A one-dimensional complex A₂B with contact forces

The real line holds two bosons A of mass 1 and charge −1 and one particle B of mass 4 and charge 3. H = Σpᵢ²/2mᵢ + Σgᵢⱼδ(xᵢ − xⱼ) over three pairs (ħ = 1), with the charges' products g(AA) = 1 and g(AB) = −3. Is A₂B stable, and where is the bottom E of its spectrum?

Decimal bounds, including those on the margin of stability, are rounded outwards (lower ones down, upper ones up). Percentages come from the printed bounds.

A pair of reduced mass μ has the cusp exp(−κ|x|), with κ = −μg: κ(AA) = −1 × 1/2 = −1/2 and κ(AB) = 3 × 4/5 = 12/5. So AB is bound at −½ × 12/5 × 3 = −18/5.

Hall–Post: the internal kinetic energy is the sum of the pairs' relative ones with weights (mᵢ + mⱼ)/6, and each weight divides that pair's energy. Dropping the AA repulsion leaves E ≥ −2 × (18/5)/(5/6) = −216/25 = −8.6400.

Barta: E is at least the least Hψ/ψ of any positive ψ. The product ψ of the three cusps cancels every δ, and decays in each gap at the rate a = Σκ of the pairs spanning it. With vᵢ = −∂ᵢ ln ψ/mᵢ, the two orderings up to reflection have
ordering | a | v | Hψ/ψ = −Σ½mv² | probability
AAB | 19/10, 24/5 | −19/10, −29/10, 6/5 | −361/200 − 841/200 − 72/25 = −889/100 | 19/43
ABA | 19/10, 19/10 | −19/10, 0, 19/10 | −361/200 − 361/200 = −361/100 | 24/43
The least value, in AAB, proves E ≥ −889/100 = −8.8900. The probabilities go as 1/Πa, halved for ABA with no separate mirror image, and averaging gives E ≤ −5111/860 ≤ −5.9430.

The v need not be a gradient. Squaring ∂ᵢ + mᵢvᵢ proves E ≥ −max Σ½mv² whenever the separation speeds of two neighbours, before and after their exchange, add up to at least −2g: −2 for AA and 6 for AB. The optimum rounds to this, with v reversed and negated in mirror images.
ordering | v | Σ½mv²
AAB | −1.5, −2.5, 1 | 6.25
ABA | −2.5, 0, 2.5 | 6.25
In AAB, for instance, AA has 2 × (−1) = −2 and AB has 3.5 + 2.5 = 6 with ABA. Hence E ≥ −6.25.

For an upper bound, let the rate in a gap depend freely on the two groups that it separates: a = 2.1 for A–AB and 4.5 for B–A₂.
ordering | probability | v | Σ½mv² | contacts Σga
AAB | 0.4828 | −2.1, −2.4, 1.125 | 7.616 | 2.1 − 13.5 = −11.4
ABA | 0.5172 | −2.1, 0, 2.1 | 4.410 | −6.3 − 6.3 = −12.6
The unrounded entries give E ≤ −6.0628, and sums of 3, 8 and 24 such functions, with identical particles told apart and then symmetrized, give −6.1135, −6.1254 and −6.1280 (0.58 s).

Against E ≤ −6.1280, relative gaps are 41% for Hall–Post, 45% for Barta and 2.0% for the unrounded v, whose bound is −6.25 (5 ms). Dropping the AA repulsion lowers that to −7.274. Uncertified, the optimum's multipliers (and the trial state) give probability 0.556 (0.510) to AAB and 0.444 (0.490) to ABA, while ⟨δ⟩ is 0.83 (0.97) for AA and 2.22 (2.20) for AB.

Thresholds are −18/5 for A + AB and 0 for B + A₂. So A₂B is stable, by at least 2.5280 and at most 2.6500, against A + AB.